What an optimal T2′ certificate looks like

Example 1: the radical cation of chlorofluoromethane with its C–H5 bond stretched to 1.55 Å, in 6-31G

CH₂ClF⁺, the radical cation of chlorofluoromethane (SMILES FCCl), with its C–H5 bond stretched from 1.12 to 1.55 Å. Its nuclei are fixed at these points, in Å:
F 0.01 0.424 −1.478
C −0.043 −0.522 −0.557
Cl 0 0.115 1.067
H4 −0.972 −1.128 −0.714
H5 1.133 −1.506 −0.781
We keep 19 electrons in 28 localized ROHF/6-31G orbitals of the doublet, and freeze 14 core electrons. Filled in Hartree–Fock: 1 = s(F), 2 = p(F), 3 = p′(F), 4 = σ(F–C), 5 = σ(C–Cl), 6 = σ(C–H4), 7 = σ(C–H5), 8 = s(Cl), 9 = p(Cl). Half filled: 10 = p′(Cl). Empty: 11 = σ*(F–C), 12 = σ*(C–Cl), 13 = σ*(C–H4), 14 = σ*(C–H5). Outer (empty, and beyond the valence shells): 15–18 = s, px, py, pz on F; 19–22 = s, px, py, pz on C; 23–26 = s, px, py, pz on Cl; 27 = s on H4; 28 = s on H5.

H is the Hamiltonian in these orbitals, defined by its integrals rounded to doubles, and E₀ is its lowest doublet energy, in this finite basis and not the continuum. Energies are in millihartree, measured from the Hartree–Fock energy, rounded to −597.38235 hartree. Hartree–Fock means the solution that our iterations reach, which need not be the lowest. Bounds are proved, rounding errors included, and other numbers are only computed. The bounds are rounded outwards, and the windows between them come from the printed numbers. A solve can stop short of its optimum, usually by under 0.1 millihartree, so two solves of the same program can differ slightly.

A lower bound L comes from a semidefinite program that writes H − L as a sum of squares, plus terms that vanish at this electron number and spin. The P, Q and G conditions supply the squares O†O in which O is a sum of terms a_p a_q (P), of terms a†_p a†_q (Q), or of terms a†_p a_q and a constant (G). The T2′ condition supplies (C + u)†(C + u) + (C + v)(C + v)†, whose three-body parts cancel. Here C is a sum of cubic terms a†_p a_q a_r, and u and v are sums of single annihilators. We take the state with S_z = S, and use the terms of T2′ that change S_z by ½. The dual program minimizes the energy over one- and two-electron density matrices that give the vanishing terms a zero mean and no allowed square a negative one. No real state need have these relaxed density matrices. A square's mean is a quadratic form in its coefficients, so each condition says that this form's matrix has no negative eigenvalue. To write it, we normal-order the terms with respect to Hartree–Fock, and count distinct products of spin-orbital operators as orthonormal.

An upper bound comes from a trial state, for which we try two or more choices of orbitals and starting point, suggested by a rough solve with T2′, and keep the most promising. Apart from the bound, we compute the state's second-order perturbation correction, from a random sample of its terms if there are too many to sum. After the rough solve, each solve starts near the trial state's density matrices or from an earlier solution, so a relaxed value that hardly affects the lower bound can stay too close to the trial state's.

A selected-CI trial state of about 1.8 million determinants in localized orbitals gives E₀ ≤ −291.3, and second-order perturbation theory would lower its energy by 4.5. P, Q and G give E₀ ≥ −378.7, so the window between the bounds is 87.4 wide. Adding T2′ gives E₀ ≥ −299.3, a window of 8.0.

Where the energy is. The pair energy of two occupied orbitals is the mean of the terms of H that move an electron from each into the empty orbitals.
pair (a selection) | in the trial state | relaxed, with P, Q and G | relaxed, with T2′ too
1,2: s(F), p(F) | −12.4 | −16.0 | −12.9
1,3: s(F), p′(F) | −11.7 | −14.8 | −12.1
2,3: p(F), p′(F) | −16.1 | −16.9 | −16.5
2,4: p(F), σ(F–C) | −17.9 | −21.1 | −18.4
3,4: p′(F), σ(F–C) | −16.0 | −18.4 | −16.3
4,4: σ(F–C), σ(F–C) | −18.8 | −23.6 | −19.1
5,5: σ(C–Cl), σ(C–Cl) | −11.7 | −15.6 | −12.1
6,6: σ(C–H4), σ(C–H4) | −16.8 | −23.0 | −17.2
7,7: σ(C–H5), σ(C–H5) | −18.4 | −23.2 | −18.3

Where the slack is. The certificate isn't unique, since a conserved quantity such as N̂ times an annihilator can be moved between C and u and v. We move all of those out of C, which makes its coefficients traceless. A block's weight is the sum of its squared coefficients, its rank counts its orthogonal squares that weigh over 1 millihartree, and its slack is the mean of its squares in the trial state. The slacks add up to the window, apart from rounding. With T2′, the ranks can depend on how many squares our solver starts with, and need not be what the optimum requires. With P, Q and G alone:
block | rank | weight | slack
same-spin P | 239 | 18000 | 5.91
opposite-spin P | 292 | 20000 | 9.32
same-spin Q | 28 | 870 | 1.69
opposite-spin Q | 50 | 4100 | 7.77
spin-conserving G | 316 | 39000 | 52.35
spin-flip G | 236 | 10000 | 10.21
With T2′:
block | rank | weight | slack
same-spin P | 86 | 2100 | 0.01
opposite-spin P | 106 | 5700 | 0.10
same-spin Q | 4 | 58 | 0.02
opposite-spin Q | 14 | 1300 | 0.16
spin-conserving G | 44 | 3100 | 1.10
spin-flip G | 34 | 260 | 0.00
T2′ | 59 | 44000 | 6.49

Dressed annihilators. The Hartree–Fock state is annihilated by a_s if s is empty and by a†_s if s is filled. So call a_s the leading term of s, in u if s is empty and in v if it is filled. Let Z be the Gram matrix of the T2′ squares' coefficients, and let W be its block on the leading terms. Column s of Z W⁻¹ defines a square τ_s with the coefficient 1 on the leading term of s and 0 on the other leading terms. Here W is nearly singular, so in forming the τ_s we don't count the leading terms of 9↓ and 10↓. With no repulsion, W could be f − μ on the empty orbitals and μ − f on the filled ones, for the Fock matrix f and a Fermi level μ. The table compares them, for the valence orbitals and one outer orbital of each type. It then gives, in thousandths, the trial state's mean of the leading term's square alone (n_s or 1 − n_s, for one spin), its mean of τ_s, and the mean of τ_s at the relaxed density matrices of P, Q and G, where a negative value is a violation. We start the solver with each W_ss near |f_ss − μ|. We stop it once the bound has settled, so a W_ss that hardly affects the bound can still be well off its optimal value.
orbital (a selection) | f_ss | W_ss | leading term alone | τ_s | τ_s, relaxed
1↑ s(F) | −1478 | 766 | 6.9 | 0.32 | −4.1
1↓ s(F) | −1476 | 603 | 6.9 | 0.43 | −4.8
2↑ p(F) | −912 | 245 | 11.5 | 0.70 | −3.5
2↓ p(F) | −910 | 76 | 13.0 | 2.34 | 1.8
3↑ p′(F) | −910 | 234 | 11.3 | 0.69 | −3.0
3↓ p′(F) | −903 | 79 | 38.3 | 6.18 | −16.5
4↑ σ(F–C) | −1428 | 745 | 16.4 | 0.47 | −7.0
4↓ σ(F–C) | −1427 | 588 | 16.4 | 0.63 | −7.8
5↑ σ(C–Cl) | −1149 | 526 | 23.2 | 0.56 | −9.6
5↓ σ(C–Cl) | −1124 | 346 | 24.3 | 1.30 | −8.3
6↑ σ(C–H4) | −1047 | 427 | 14.3 | 0.49 | −9.9
6↓ σ(C–H4) | −1029 | 265 | 25.1 | 1.41 | −15.6
7↑ σ(C–H5) | −906 | 312 | 27.9 | 0.74 | −11.9
7↓ σ(C–H5) | −842 | 132 | 91.1 | 5.29 | −40.3
8↑ s(Cl) | −1320 | 671 | 7.0 | 0.29 | −4.2
8↓ s(Cl) | −1223 | 458 | 7.4 | 0.47 | −5.6
9↑ p(Cl) | −834 | 235 | 7.2 | 0.56 | −2.3
9↓ p(Cl) | −807 | 18 | 7.6 | – | –
10↑ p′(Cl) | −828 | 181 | 21.0 | 0.78 | −3.5
10↓ p′(Cl) | −351 | 10 | 112.7 | – | –
11↑ σ*(F–C) | 221 | 300 | 18.4 | 0.59 | −10.7
11↓ σ*(F–C) | 224 | 462 | 18.1 | 0.48 | −11.1
12↑ σ*(C–Cl) | −23 | 138 | 28.9 | 1.15 | −15.9
12↓ σ*(C–Cl) | −6 | 309 | 27.5 | 0.72 | −15.3
13↑ σ*(C–H4) | 271 | 396 | 11.9 | 0.33 | −4.9
13↓ σ*(C–H4) | 280 | 570 | 10.8 | 0.24 | −4.2
14↑ σ*(C–H5) | −46 | 98 | 46.0 | 1.87 | −11.7
14↓ σ*(C–H5) | −17 | 285 | 24.1 | 0.45 | −7.9
15↑ outer s(F) | 1947 | 1968 | 3.3 | 0.08 | −1.2
16↑ outer px(F) | 1357 | 1386 | 6.5 | 0.12 | −1.1
19↑ outer s(C) | 919 | 1042 | 1.1 | 0.08 | −0.6
20↑ outer px(C) | 590 | 754 | 2.7 | 0.12 | −1.4
23↑ outer s(Cl) | 309 | 530 | 2.9 | 0.13 | −0.8
24↑ outer px(Cl) | 324 | 544 | 4.5 | 0.12 | −1.1
27↑ outer s(H4) | 634 | 761 | 1.0 | 0.06 | 0.0

Off the diagonal, for spin up:
orbitals (a selection) | f_st | W_st
1,4 (occupied) | −425 | 375
5,8 (occupied) | −258 | 214
4,6 (occupied) | −119 | 102
5,6 (occupied) | −118 | 95
13,27 (empty) | 357 | 278
11,15 (empty) | −216 | −190
15,17 (empty) | −208 | −202
14,28 (empty) | 205 | 143

Double excitations. If the state has the amplitude t on the excitation i↑ j↓ → a↑ b↓, then to first order τ_a needs the term −t a†_b↓ a_j↓ a_i↑ and τ_i the term t a†_j↓ a_b↓ a_a↑, in order to vanish on it. First-order perturbation theory with the diagonal of f gives t = −(ai|bj)/Δ, where Δ = f_aa + f_bb − f_ii − f_jj. The trial state's counterpart is ⟨a†_a↑ a†_b↓ a_j↓ a_i↑⟩.
i,j → a,b (a selection) | (ai|bj) | Δ | first-order t | trial state | coefficient in τ_a | in τ_i
3,3 → 16,16: p′(F), p′(F) → outer px(F), outer px(F) | 170 | 4529 | −0.038 | −0.039 | 0.041 | −0.026
3,4 → 16,11: p′(F), σ(F–C) → outer px(F), σ*(F–C) | −106 | 3918 | 0.027 | 0.025 | −0.025 | 0.021
4,3 → 11,10: σ(F–C), p′(F) → σ*(F–C), p′(Cl) | 20 | 2201 | −0.009 | −0.027 | 0.007 | −0.014
4,3 → 11,16: σ(F–C), p′(F) → σ*(F–C), outer px(F) | −106 | 3911 | 0.027 | 0.024 | −0.022 | 0.027
4,4 → 11,11: σ(F–C), σ(F–C) → σ*(F–C), σ*(F–C) | 190 | 3300 | −0.058 | −0.070 | 0.062 | −0.077
5,3 → 12,10: σ(C–Cl), p′(F) → σ*(C–Cl), p′(Cl) | 11 | 1678 | −0.007 | −0.029 | 0.025 | −0.013
5,5 → 12,12: σ(C–Cl), σ(C–Cl) → σ*(C–Cl), σ*(C–Cl) | 130 | 2244 | −0.058 | −0.073 | 0.069 | −0.078
5,6 → 12,10: σ(C–Cl), σ(C–H4) → σ*(C–Cl), p′(Cl) | 26 | 1804 | −0.014 | −0.029 | 0.024 | −0.021
5,7 → 12,10: σ(C–Cl), σ(C–H5) → σ*(C–Cl), p′(Cl) | −55 | 1617 | 0.034 | 0.068 | −0.061 | 0.047
5,7 → 12,14: σ(C–Cl), σ(C–H5) → σ*(C–Cl), σ*(C–H5) | 48 | 1951 | −0.025 | −0.022 | 0.025 | −0.024
5,7 → 14,10: σ(C–Cl), σ(C–H5) → σ*(C–H5), p′(Cl) | −14 | 1594 | 0.009 | 0.029 | −0.022 | 0.025
6,6 → 13,13: σ(C–H4), σ(C–H4) → σ*(C–H4), σ*(C–H4) | 151 | 2627 | −0.057 | −0.076 | 0.072 | −0.066
7,5 → 14,12: σ(C–H5), σ(C–Cl) → σ*(C–H5), σ*(C–Cl) | 48 | 1978 | −0.024 | −0.032 | 0.040 | −0.027
7,7 → 14,10: σ(C–H5), σ(C–H5) → σ*(C–H5), p′(Cl) | 7 | 1351 | −0.005 | −0.031 | 0.013 | −0.045
7,7 → 14,14: σ(C–H5), σ(C–H5) → σ*(C–H5), σ*(C–H5) | 139 | 1685 | −0.082 | −0.110 | 0.143 | −0.124
8,7 → 12,10: s(Cl), σ(C–H5) → σ*(C–Cl), p′(Cl) | 5 | 1788 | −0.003 | −0.025 | 0.028 | −0.011
8,8 → 12,12: s(Cl), s(Cl) → σ*(C–Cl), σ*(C–Cl) | 41 | 2514 | −0.016 | −0.022 | 0.022 | −0.026
9,9 → 25,25: p(Cl), p(Cl) → outer py(Cl), outer py(Cl) | 55 | 2359 | −0.023 | −0.028 | 0.027 | −0.022
10,3 → 14,10: p′(Cl), p′(F) → σ*(C–H5), p′(Cl) | 4 | 1334 | −0.003 | −0.022 | 0.020 | −0.016
10,7 → 14,10: p′(Cl), σ(C–H5) → σ*(C–H5), p′(Cl) | −21 | 1273 | 0.016 | 0.075 | −0.039 | 0.068
10,7 → 14,14: p′(Cl), σ(C–H5) → σ*(C–H5), σ*(C–H5) | −56 | 1607 | 0.035 | 0.051 | −0.066 | 0.067
10,7 → 24,10: p′(Cl), σ(C–H5) → outer px(Cl), p′(Cl) | −29 | 1643 | 0.018 | 0.026 | −0.022 | 0.019

Other terms. These are the largest coefficients of a†_p↓ a_q↓ a_r↑ in some of the τ_s for spin up. Before each we give the integral (sr|pq), to which its product with a†_s contributes.

τ_3, led by p′(F):
p,q,r | (sr|pq) | coefficient
1,1,3: s(F), s(F), p′(F) | 851 | −0.16
28,28,14: outer s(H5), outer s(H5), σ*(C–H5) | 23 | −0.16
1,3,1: s(F), p′(F), s(F) | 146 | −0.15
2,2,3: p(F), p(F), p′(F) | 801 | −0.14
18,18,3: outer pz(F), outer pz(F), p′(F) | 662 | −0.14
17,17,3: outer py(F), outer py(F), p′(F) | 660 | −0.14
15,15,3: outer s(F), outer s(F), p′(F) | 672 | −0.14
3,3,3: p′(F), p′(F), p′(F) | 895 | −0.12

τ_5, led by σ(C–Cl):
p,q,r | (sr|pq) | coefficient
8,8,12: s(Cl), s(Cl), σ*(C–Cl) | −115 | 0.14
9,9,12: p(Cl), p(Cl), σ*(C–Cl) | −95 | 0.12
26,26,12: outer pz(Cl), outer pz(Cl), σ*(C–Cl) | −64 | 0.12
25,25,12: outer py(Cl), outer py(Cl), σ*(C–Cl) | −60 | 0.11
23,23,12: outer s(Cl), outer s(Cl), σ*(C–Cl) | −54 | 0.11
10,10,12: p′(Cl), p′(Cl), σ*(C–Cl) | −73 | 0.10
24,24,12: outer px(Cl), outer px(Cl), σ*(C–Cl) | −58 | 0.09
28,28,14: outer s(H5), outer s(H5), σ*(C–H5) | 32 | −0.09

How the squares rebuild H. The term a†_s↑ a†_p↓ a_q↓ a_r↑ has the coefficient (sr|pq) in H. The T2′ squares supply it through products of a cubic term with a single operator from u or v, which can carry any of the four indices, and through products of two cubic terms. Up to rounding, the parts in each row add up to the integral.
integral (a selection) | value | single s | single r | single p | single q | two cubic terms | P | Q and G
(1,2|1,2) | 144 | 25 | 8 | 20 | 4 | 0 | 0 | 87
(1,3|1,3) | 146 | 27 | 5 | 24 | 4 | 0 | 0 | 86
(1,3|15,16) | 101 | 25 | 7 | 8 | 46 | 14 | 0 | 1
(3,16|3,16) | 170 | 7 | 58 | 1 | 64 | −6 | 1 | 46
(4,11|4,11) | 190 | 51 | 22 | 38 | 34 | 11 | 1 | 34
(4,11|15,11) | −72 | −22 | −8 | −16 | 5 | −10 | 0 | −22
(8,10|8,10) | 97 | 38 | 3 | 24 | 2 | 1 | 0 | 29
(14,28|14,28) | 99 | 1 | 38 | 0 | 14 | 1 | 45 | 0
(15,16|15,16) | 90 | 1 | 28 | 1 | 35 | 10 | 14 | 0

Example 2: the triplet CClF (SMILES F[C]Cl), in 6-31G

The definitions and methods carry over from above, with every symbol now referring to this example.

The triplet CClF (SMILES F[C]Cl). Its nuclei are fixed at these points, in Å:
F −0.208 −1.602 0
C 0.538 −0.499 0
Cl −0.08 1.025 0
We keep 18 electrons in 24 localized ROHF/6-31G orbitals of the triplet, and freeze 14 core electrons. Filled in Hartree–Fock: 1 = s(F), 2 = pz(F), 3 = p(F), 4 = σ(F–C), 5 = σ(C–Cl), 6 = s(Cl), 7 = pz(Cl), 8 = p(Cl). Half filled: 9 = sp(C), 10 = pz(C). Empty: 11 = σ*(F–C), 12 = σ*(C–Cl). Outer (empty, and beyond the valence shells): 13–16 = s, px, py, pz on F; 17–20 = s, px, py, pz on C; 21–24 = s, px, py, pz on Cl.

H is the Hamiltonian in these orbitals, defined by its integrals rounded to doubles, and E₀ is its lowest triplet energy, in this finite basis and not the continuum. Energies are in millihartree, measured from the Hartree–Fock energy, rounded to −596.58168 hartree.

A selected-CI trial state of about 1 million determinants in localized orbitals gives E₀ ≤ −234.2, and second-order perturbation theory would lower its energy by 2.1. P, Q and G give E₀ ≥ −292.7, so the window between the bounds is 58.5 wide. Adding T2′ gives E₀ ≥ −238.0, a window of 3.8.

Where the energy is.
pair (a selection) | in the trial state | relaxed, with P, Q and G | relaxed, with T2′ too
1,1: s(F), s(F) | −7.5 | −10.3 | −7.7
1,2: s(F), pz(F) | −10.6 | −13.2 | −10.8
1,3: s(F), p(F) | −11.9 | −14.9 | −12.1
2,3: pz(F), p(F) | −13.6 | −14.2 | −13.8
2,4: pz(F), σ(F–C) | −12.0 | −13.5 | −12.1
3,3: p(F), p(F) | −9.2 | −11.1 | −9.4
3,4: p(F), σ(F–C) | −15.0 | −17.3 | −15.2
4,4: σ(F–C), σ(F–C) | −16.0 | −19.6 | −16.2
5,5: σ(C–Cl), σ(C–Cl) | −10.2 | −13.1 | −10.3

Where the slack is. With P, Q and G alone:
block | rank | weight | slack
same-spin P | 156 | 13000 | 4.05
opposite-spin P | 186 | 13000 | 5.88
same-spin Q | 25 | 970 | 1.45
opposite-spin Q | 46 | 3900 | 5.07
spin-conserving G | 245 | 35000 | 35.33
spin-flip G | 179 | 7900 | 6.71
With T2′:
block | rank | weight | slack
same-spin P | 54 | 1100 | 0.01
opposite-spin P | 68 | 3000 | 0.03
same-spin Q | 1 | 9.8 | 0.00
opposite-spin Q | 7 | 600 | 0.03
spin-conserving G | 34 | 2400 | 0.59
spin-flip G | 34 | 510 | 0.01
T2′ | 48 | 36000 | 3.03

Dressed annihilators.
orbital (a selection) | f_ss | W_ss | leading term alone | τ_s | τ_s, relaxed
1↑ s(F) | −1279 | 873 | 6.5 | 0.14 | −2.9
1↓ s(F) | −1252 | 728 | 7.3 | 0.21 | −4.6
2↑ pz(F) | −740 | 359 | 7.1 | 0.13 | −1.1
2↓ pz(F) | −689 | 197 | 14.3 | 0.45 | −2.8
3↑ p(F) | −721 | 375 | 9.6 | 0.22 | −2.8
3↓ p(F) | −692 | 195 | 14.0 | 0.47 | −2.8
4↑ σ(F–C) | −1239 | 886 | 14.3 | 0.19 | −4.7
4↓ σ(F–C) | −1187 | 676 | 16.2 | 0.29 | −8.2
5↑ σ(C–Cl) | −1009 | 732 | 12.2 | 0.17 | −5.6
5↓ σ(C–Cl) | −929 | 491 | 17.4 | 0.30 | −11.3
6↑ s(Cl) | −977 | 725 | 5.5 | 0.11 | −4.0
6↓ s(Cl) | −952 | 550 | 6.7 | 0.19 | −6.1
7↑ pz(Cl) | −558 | 304 | 5.2 | 0.11 | −2.3
7↓ pz(Cl) | −520 | 138 | 11.4 | 0.48 | −3.2
8↑ p(Cl) | −543 | 313 | 7.6 | 0.21 | −4.3
8↓ p(Cl) | −522 | 136 | 11.6 | 0.52 | −2.8
9↑ sp(C) | −562 | 277 | 11.1 | 0.28 | −4.6
9↓ sp(C) | 99 | 70 | 15.6 | 0.76 | −8.0
10↑ pz(C) | −436 | 139 | 10.9 | 0.32 | −0.5
10↓ pz(C) | 197 | 165 | 16.4 | 0.37 | −11.9
11↑ σ*(F–C) | 432 | 194 | 19.6 | 0.47 | −8.2
11↓ σ*(F–C) | 514 | 428 | 14.3 | 0.21 | −5.9
12↑ σ*(C–Cl) | 307 | 122 | 20.7 | 0.54 | −8.5
12↓ σ*(C–Cl) | 382 | 353 | 14.7 | 0.22 | −6.3
13↑ outer s(F) | 2129 | 1833 | 3.5 | 0.05 | −1.3
14↑ outer px(F) | 1593 | 1301 | 6.0 | 0.07 | −1.0
17↑ outer s(C) | 907 | 721 | 2.8 | 0.08 | −0.8
18↑ outer px(C) | 704 | 541 | 3.2 | 0.08 | −0.8
21↑ outer s(Cl) | 574 | 432 | 3.5 | 0.08 | −1.1
22↑ outer px(Cl) | 607 | 473 | 4.2 | 0.08 | −0.8

Off the diagonal, for spin up:
orbitals (a selection) | f_st | W_st
1,4 (occupied) | −413 | 351
5,6 (occupied) | −233 | 202
4,5 (occupied) | −120 | 103
5,9 (occupied) | −96 | 77
13,15 (empty) | 218 | 211
11,13 (empty) | −208 | −180
13,14 (empty) | 154 | 153
11,15 (empty) | −140 | −92

Double excitations.
i,j → a,b (a selection) | (ai|bj) | Δ | first-order t | trial state | coefficient in τ_a | in τ_i
2,2 → 16,16: pz(F), pz(F) → outer pz(F), outer pz(F) | 166 | 4491 | −0.037 | −0.040 | 0.042 | −0.042
2,4 → 16,11: pz(F), σ(F–C) → outer pz(F), σ*(F–C) | −100 | 3961 | 0.025 | 0.023 | −0.024 | 0.028
3,2 → 14,16: p(F), pz(F) → outer px(F), outer pz(F) | 103 | 4545 | −0.023 | −0.023 | 0.024 | −0.021
3,3 → 14,14: p(F), p(F) → outer px(F), outer px(F) | 113 | 4618 | −0.024 | −0.027 | 0.029 | −0.025
4,2 → 11,10: σ(F–C), pz(F) → σ*(F–C), pz(C) | −69 | 2557 | 0.027 | 0.033 | −0.031 | 0.034
4,2 → 11,16: σ(F–C), pz(F) → σ*(F–C), outer pz(F) | −100 | 3902 | 0.026 | 0.024 | −0.024 | 0.025
4,3 → 11,9: σ(F–C), p(F) → σ*(F–C), sp(C) | −46 | 2462 | 0.019 | 0.024 | −0.022 | 0.024
4,4 → 11,9: σ(F–C), σ(F–C) → σ*(F–C), sp(C) | −53 | 2957 | 0.018 | 0.025 | −0.022 | 0.026
5,5 → 12,9: σ(C–Cl), σ(C–Cl) → σ*(C–Cl), sp(C) | 38 | 2344 | −0.016 | −0.025 | 0.022 | −0.024
5,5 → 12,12: σ(C–Cl), σ(C–Cl) → σ*(C–Cl), σ*(C–Cl) | 125 | 2627 | −0.048 | −0.062 | 0.065 | −0.063
5,7 → 12,10: σ(C–Cl), pz(Cl) → σ*(C–Cl), pz(C) | 47 | 2033 | −0.023 | −0.030 | 0.027 | −0.031
7,7 → 24,24: pz(Cl), pz(Cl) → outer pz(Cl), outer pz(Cl) | 67 | 2314 | −0.029 | −0.035 | 0.036 | −0.030
8,8 → 22,22: p(Cl), p(Cl) → outer px(Cl), outer px(Cl) | 56 | 2286 | −0.024 | −0.029 | 0.030 | −0.023
9,5 → 12,12: sp(C), σ(C–Cl) → σ*(C–Cl), σ*(C–Cl) | −34 | 2180 | 0.016 | 0.022 | −0.028 | 0.026
9,8 → 12,9: sp(C), p(Cl) → σ*(C–Cl), sp(C) | −16 | 1490 | 0.011 | 0.026 | −0.021 | 0.019
10,4 → 11,10: pz(C), σ(F–C) → σ*(F–C), pz(C) | −22 | 2252 | 0.010 | 0.023 | −0.023 | 0.026
10,5 → 12,10: pz(C), σ(C–Cl) → σ*(C–Cl), pz(C) | 30 | 1869 | −0.016 | −0.036 | 0.035 | −0.042
10,5 → 20,12: pz(C), σ(C–Cl) → outer pz(C), σ*(C–Cl) | −61 | 2428 | 0.025 | 0.028 | −0.030 | 0.025

Other terms.

τ_2, led by pz(F):
p,q,r | (sr|pq) | coefficient
1,2,1: s(F), pz(F), s(F) | 137 | −0.10
2,10,2: pz(F), pz(C), pz(F) | −123 | 0.07
16,2,16: outer pz(F), pz(F), outer pz(F) | 166 | −0.06
13,16,1: outer s(F), outer pz(F), s(F) | 97 | −0.06
1,10,1: s(F), pz(C), s(F) | −39 | 0.06
16,10,16: outer pz(F), pz(C), outer pz(F) | −47 | 0.05
1,1,2: s(F), s(F), pz(F) | 829 | −0.05
2,2,2: pz(F), pz(F), pz(F) | 860 | −0.05

τ_3, led by p(F):
p,q,r | (sr|pq) | coefficient
1,3,1: s(F), p(F), s(F) | 138 | −0.09
3,3,3: p(F), p(F), p(F) | 865 | −0.09
1,1,3: s(F), s(F), p(F) | 832 | −0.09
14,14,3: outer px(F), outer px(F), p(F) | 699 | −0.08
1,1,12: s(F), s(F), σ*(C–Cl) | 86 | −0.08
3,3,12: p(F), p(F), σ*(C–Cl) | 80 | −0.07
3,9,3: p(F), sp(C), p(F) | −85 | 0.07
15,15,3: outer py(F), outer py(F), p(F) | 671 | −0.07

τ_11, led by σ*(F–C):
p,q,r | (sr|pq) | coefficient
1,1,1: s(F), s(F), s(F) | −59 | −0.15
11,11,11: σ*(F–C), σ*(F–C), σ*(F–C) | 652 | 0.13
4,4,11: σ(F–C), σ(F–C), σ*(F–C) | 706 | 0.13
4,11,4: σ(F–C), σ*(F–C), σ(F–C) | 174 | 0.11
3,3,4: p(F), p(F), σ(F–C) | 183 | 0.11
1,1,4: s(F), s(F), σ(F–C) | 190 | 0.10
2,2,4: pz(F), pz(F), σ(F–C) | 181 | 0.10
20,10,11: outer pz(C), pz(C), σ*(F–C) | −123 | −0.10

How the squares rebuild H.
integral (a selection) | value | single s | single r | single p | single q | two cubic terms | P | Q and G
(1,2|1,2) | 137 | 28 | 10 | 36 | 17 | 1 | 0 | 45
(1,2|13,16) | 97 | 23 | 6 | 17 | 34 | 16 | 0 | 2
(1,3|1,3) | 138 | 35 | 10 | 33 | 9 | 1 | 0 | 49
(1,3|13,14) | 78 | 22 | 7 | 9 | 29 | 10 | 0 | 2
(2,16|2,16) | 166 | 14 | 52 | 6 | 59 | −2 | 0 | 37
(4,11|4,11) | 174 | 53 | 15 | 42 | 27 | 11 | 1 | 25
(4,11|15,11) | −69 | −29 | 0 | −22 | 5 | −6 | 0 | −17
(10,20|10,20) | 98 | 6 | 30 | 1 | 43 | 5 | 4 | 10
(13,14|13,14) | 86 | 2 | 26 | 2 | 29 | 11 | 16 | 0
(13,16|13,16) | 89 | 8 | 23 | 12 | 27 | 12 | 8 | 0